Degenerate orbitals and ferromagnetism on a graph of seven sites and ten bonds

N electrons have the one-particle Hamiltonian T for each spin, and a repulsion U > 0 on every site. Find the lowest eigenvalue E₀ and all ground states for
  (a) T = (c₁†c₂ + c₁†c₃ + c₂†c₄ + c₂†c₅ + c₃†c₄ + c₃†c₆ + c₄†c₅ + c₄†c₆ + c₅†c₇ + c₆†c₇ + h.c.); N = 2
  (b) T = (c₁†c₂ + 2c₁†c₃ + 2c₂†c₄ + c₂†c₅ + c₃†c₄ + c₃†c₆ + 2c₄†c₅ + c₄†c₆ + 2c₅†c₇ + c₆†c₇ + h.c.) + 3c₃†c₃ + 3c₄†c₄ + 3c₇†c₇; N = 2

(a) With b = c₁ + c₂, c₁ + c₃, c₂ + c₄ + c₅, c₃ + c₄ + c₆, c₅ + c₇, c₆ + c₇, Σ b†b has T's hoppings and the diagonal (2, 2, 2, 2, 2, 2, 2). So T = Σ b†b − 2Σ c†c, and as the squares and the repulsion are nonnegative, E₀ ≥ −2N = −4. Equality requires that no site is doubly occupied, and that all electrons are in orbitals that every b annihilates. These are spanned by
  φ₁ = (1, −1, −1, 1, 0, 0, 0)
  φ₂ = (−1, 1, 1, 0, −1, −1, 1)
Filling each with spin up reaches the bound. Sites 4 and 7 belong to one orbital each, so in a ground state each orbital has just one electron. Where two orbitals overlap, avoiding double occupancy then makes their spins symmetric (Mielke and Tasaki). Some of the overlaps link φ₁ and φ₂ at site 1, so the ground states are one multiplet of spin 1, at E₀ = −4.

(b) With b = c₁ + c₂, c₁ + 2c₃, c₂ + 2c₄ + c₅, c₃ + c₄ + c₆, c₅ + 2c₇, c₆ + c₇, Σ b†b has T's hoppings and the diagonal (2, 2, 5, 5, 2, 2, 5). So T = Σ b†b − 2Σ c†c, and E₀ ≥ −2N = −4. The null orbitals are
  φ₁ = (2, −2, −1, 1, 0, 0, 0)
  φ₂ = (−2, 2, 1, 0, −2, −1, 1)
Sites 4 and 7 belong to one orbital each. Some of the overlaps link φ₁ and φ₂ at site 1, so the ground states are one multiplet of spin 1, at E₀ = −4.